Ten quantum particles joined as two 3-cliques linked through 4 particles: bounds from springs

Ten distinguishable particles of mass 1, except that numbers 1, 2, 9 and 10 have mass 2, move in the one-dimensional continuum at zero total momentum. They are bonded along 1–2, 1–3, 2–3, 3–4, 4–5, 5–6, 6–7, 7–8, 8–9, 8–10, 9–10, and H = Σpᵢ²/2mᵢ + Σ_bonds v(r), with ħ = 1. Bound the ground-state energy E for v = ln r and v = r⁶.

Bounds are rounded outwards (lower ones down, upper ones up), and the constants in their formulas in the safe direction. Percentages come from the printed numbers.

If the kinetic energy is at least Σap², with each p conjugate to its bond, then E is at least the sum of the lowest levels e(a) of ap² + v. The naive split divides each particle's 1/2m equally among its bonds. Any springs kr²/2 on the bonds give a split that wastes nothing: if their ground state has ⟨r²⟩ = (1/2)D on a bond, then a = kD²/2 and p = Σₗ⟨rₗ·r⟩pₗ/⟨r²⟩ (optimized Hall–Post). In the tables D, a and e are rounded down in turn, and sums count each bond of a row. For k = 1 the normal modes' z = ω² solve (2z − 3)²(2z³ − 13z² + 22z − 7)(2z⁴ − 17z³ + 44z² − 33z + 2) = 0, and are 0.0663, 0.412, 1.16, 1.50, 1.50, 2.16, 3.17, 3.92, 4.11, so Σω = ΣD ≈ 11.68.
bonds | naive a | D | a
1–2, 9–10 | 1/8 + 1/8 = 1/4 | 0.81649 | 0.33332
1–3, 2–3, 8–9, 8–10 | 1/8 + 1/6 = 7/24 | 0.94590 | 0.44736
3–4, 7–8 | 1/6 + 1/4 = 5/12 | 1.22878 | 0.75495
4–5, 6–7 | 1/4 + 1/4 = 1/2 | 1.26878 | 0.80490
5–6 | 1/4 + 1/4 = 1/2 | 1.27214 | 0.80917

For v = ln r, scaling gives e(a) ≥ −0.529838 + (ln a)/2. The best springs obey k ∝ 1/D, solved by iteration (0.1 s) and rounded.
bond | naive e | e at k = 1 | tuned k | D | a | e
1–2 (×2) | −1.2230 | −1.0792 | 1 | 0.8451 | 0.3570 | −1.0449
1–3 (×4) | −1.1460 | −0.9321 | 0.8 | 1.0557 | 0.4458 | −0.9338
3–4 (×2) | −0.9676 | −0.6704 | 0.49 | 1.7229 | 0.7272 | −0.6892
4–5 (×2) | −0.8765 | −0.6384 | 0.45 | 1.8825 | 0.7973 | −0.6432
5–6 | −0.8765 | −0.6358 | 0.44 | 1.9113 | 0.8036 | −0.6392
Summing over bonds gives E ≥ −11.5947 (naive), −9.1402 (k = 1) and −9.1290 (tuned k). Parabolas α + 5.6 kr²/2 that touch v lie above it, so envelope theory gives Σα + (1/2)Σω ≤ −12.6065 + 4.6464 × √5.6, and E ≤ −1.6111. A Gaussian with variances sD has ⟨H⟩ ≤ 1.1616/s + 5.5 ln s − 5.5460, so E ≤ −8.5982 at s = 0.211. Write it as exp(−ρ²/4s). Any function of this hyperradius ρ sees at most −0.51627∇² + 11 ln ρ − 16.997 in 9 dimensions, the operator that reproduces those terms, so E ≤ −8.6960.
Thus −9.1290 ≤ E ≤ −8.6960. Relative to ⟨T⟩ = 5.5, the three splits fall short by 53%, 8.1% and 7.9%, and the envelope misses by 129%. Tuning the springs closes 3% of the gap left at k = 1.

For v = r⁶, scaling gives e(a) ≥ 1.1448 a^(3/4). The best springs obey k ∝ D², solved by iteration (0.1 s) and rounded.
bond | naive e | e at k = 1 | tuned k | D | a | e
1–2 (×2) | 0.4047 | 0.5021 | 0.62 | 1.00250 | 0.31155 | 0.4773
1–3 (×4) | 0.4543 | 0.6262 | 0.75 | 1.09704 | 0.45131 | 0.6303
3–4 (×2) | 0.5937 | 0.9271 | 0.98 | 1.25471 | 0.77140 | 0.9423
4–5 (×2) | 0.6807 | 0.9728 | 1 | 1.27132 | 0.80812 | 0.9757
5–6 | 0.6807 | 0.9766 | 1 | 1.27312 | 0.81041 | 0.9778
Summing over bonds gives E ≥ 5.8561 (naive), 8.2854 (k = 1) and 8.2896 (tuned k). Parabolas α + 1.55 kr²/2 that touch v lie below it, so envelope theory gives Σα + (1/2)Σω ≥ −2.2361 + 5.4046 × √1.55, and E ≥ 4.4925. A Gaussian with variances sD has ⟨H⟩ ≤ 1.3512/s + 261.31 s³, so E ≤ 8.8420 at s = 0.204. Functions of its hyperradius see at most −0.60054∇² + 0.20304 ρ⁶ in 9 dimensions, so E ≤ 8.6562.
Thus 8.2896 ≤ E ≤ 8.6562. Relative to the best upper bound, the three splits fall short by 32%, 4.3% and 4.2%, and the envelope misses by 48%. Tuning the springs closes 1% of the gap left at k = 1.